Is there a complete gap above band 2 of a rectangular lattice with plane group p2gg?

An atom in the infinite continuum has H = −∇² + V with

V = −1.5 cos x cos y + 0.8 sin x sin 2y.

The coordinates are the phases bᵢ·r of the cell's reciprocal basis, so ∇² = ∂x² + 0.5∂y², with energies in units of ħ²b₁²/2m. Reciprocal vectors G = (h, j) have integer entries, and |G|² = h² + 0.5j². Bound Δ = min E₃(k) − max E₂(k), over the whole Brillouin zone of the primitive cell.

Bounds are rounded outwards (lower ones down, upper ones up), and squared distances are rounded up. Percentages and bounds on Δ come from the printed numbers, unless marked “before rounding” or “by slope”.

Term by term V ≥ −(1.5×1 + 0.8×1) = −2.3, and subdividing the cell proves V ≥ v = −1.51. Treated as separate oscillators (uncertified), the wells give no gap above band 2, to the digits shown.

well at (in units of π) | per primitive cell | V | curvatures κ | quanta √(2κ) | lowest level
(0.92, 0.92) | 4 | −1.50 | 0.128, 2.27 | 0.506, 2.13 | −0.18

Symmetry and time reversal leave 1/4 of the zone, a quadrilateral with corners Γ = (0, 0), Y = (0, 1/2), X = (1/2, 0) and S = (1/2, 1/2), where |k|² ≤ 3/8. Plane waves up to a cutoff give upper bounds. On the rest H(k) ≥ d(G) = (|G| − |k|max)² − 1.51. If every d exceeds 0.6, subtracting Σ V|G⟩⟨G|V/(d − 0.6) over them (Schur) gives a lower matrix, whose levels below 0.6 are lower bounds at every k. Where a coarse search puts the edges, the two matrices give:

G² up to | waves | least d | E₂ at Γ | E₃ at Γ
2 | 11 | (√3 − 0.612)² − 1.51 ≈ −0.3 | ≤ −0.074, no lower bound | ≤ 0.426, no lower bound
5.5 | 27 | (√6 − 0.612)² − 1.51 ≈ 1.9 | [−0.210, −0.164] | [0.2903, 0.2966]
11 | 51 | (√12 − 0.612)² − 1.51 ≈ 6.6 | [−0.17379, −0.17332] | [0.29461, 0.29526]
22 | 101 | (√24 − 0.612)² − 1.51 ≈ 16.9 | [−0.173567, −0.173566] | [0.294925, 0.294927]

With 101 waves, the symmetry points and corners show that Δ ≤ 0.295 + 0.174 = 0.469:

k | levels for V = 0 | lower bands, roughly | E₂ | E₃
Γ | 0, 1/2 (×2) | −0.39 | [−0.174, −0.173] | [0.294, 0.295]
Y | 1/8 (×2), 9/8 (×6) | −0.30 | [−0.303, −0.302] | [0.535, 0.536]
X | 1/4 (×2), 3/4 (×4) | −0.27 | [−0.271, −0.270] | [0.455, 0.456]
S | 3/8 (×4) | −0.27 | [−0.266, −0.265] | [0.390, 0.391]

In between, use that H(k) − |k|² is affine in k. Cut the domain into six cells and freeze the two lowest states of each centre. Their top Ritz value is at least E₂ and convex in k, so the corners prove E₂ ≤ −0.129:

corners | top Ritz value there
Γ, (0, 1/4), (1/4, 1/4) | −0.134, −0.205, −0.192
Γ, (1/4, 0), (1/4, 1/4) | −0.129, −0.177, −0.196
(0, 1/4), Y, (1/4, 1/4) | −0.211, −0.282, −0.186
(1/4, 0), X, (1/4, 1/4) | −0.183, −0.225, −0.185
(1/4, 1/4), Y, S | −0.210, −0.234, −0.179
(1/4, 1/4), X, S | −0.187, −0.213, −0.211

For E₃, cut the domain afresh, and in each cell add to the lower matrix a large multiple of the projector on the centre's two lowest states. That has rank two, so the least eigenvalue μ is still at most E₃. For any point c, μ − |k − c|² is concave in k, so its least value at the corners bounds the whole cell. With rounded entries this gives E₃ ≥ 0.267:

corners | μ there | c | squared distance to c | least difference
Γ, (0, 1/4), (1/8, 1/8) | 0.276, 0.358, 0.324 | Γ | 0, 0.032, 0.024 | 0.276
Γ, X, (1/4, 1/4) | 0.285, 0.412, 0.352 | (0.12, 0) | 0.015, 0.145, 0.049 | 0.267
(0, 1/4), Y, (1/4, 1/4) | 0.369, 0.520, 0.354 | (0.16, 0.25) | 0.026, 0.057, 0.009 | 0.343
(1/8, 1/8), (0, 1/4), (1/4, 1/4) | 0.318, 0.369, 0.372 | (1/8, 1/8) | 0, 0.024, 0.024 | 0.318
(1/4, 1/4), Y, S | 0.361, 0.510, 0.325 | (0.42, 0.42) | 0.044, 0.180, 0.010 | 0.315
(1/4, 1/4), X, S | 0.361, 0.414, 0.341 | (0.4, 0.4) | 0.034, 0.090, 0.015 | 0.324

Conversely, E₂ ≥ −0.173567 at Γ and E₃ ≤ 0.294927 there too, so Δ ≤ 0.468494. The slack is the distance to that, as a share of its size. Now bisect the worst cell repeatedly, each half keeping its parent's bound if that is better. Here the corner values and distances aren't rounded. For comparison, the last column uses only that √(E + 1.51) has slope at most 1 in k, with at least as many cells.

cells | max E₂ ≤ | min E₃ ≥ | Δ ≥ | slack | time | Δ ≥, by slope
2 + 2 | −0.016 | 0.153 | 0.169 | 64% | 16 ms | −1.173
6 + 6 | −0.129 | 0.270 | 0.399 | 15% | 61 ms | −0.387
24 + 24 | −0.17341 | 0.29488 | 0.46829 | 0.044% | 0.2 s | 0.037
100 + 24 | −0.173566 | 0.294881 | 0.468447 | 0.010% | 0.6 s | 0.305

So 0.468447 ≤ Δ ≤ 0.468494, and the gap is complete. Before rounding, the cutoff's uncertainty in the two levels behind the upper bound makes up under 1% of this interval. Discarding the cells whose bounds rule them out puts the maximum within 0.004 of Γ and the minimum within 0.02 of Γ, up to symmetry.

The same proof at other depths gives:

V scaled by | max E₂ | min E₃ | Δ
0.25 | [0.428, 0.429] | [0.446, 0.448] | [0.017, 0.020]
0.5 | [0.258, 0.260] | [0.447, 0.449] | [0.187, 0.191]
0.75 | [0.052, 0.053] | [0.383, 0.384] | [0.330, 0.332]
1 | [−0.173567, −0.173566] | [0.294881, 0.294927] | [0.468447, 0.468494]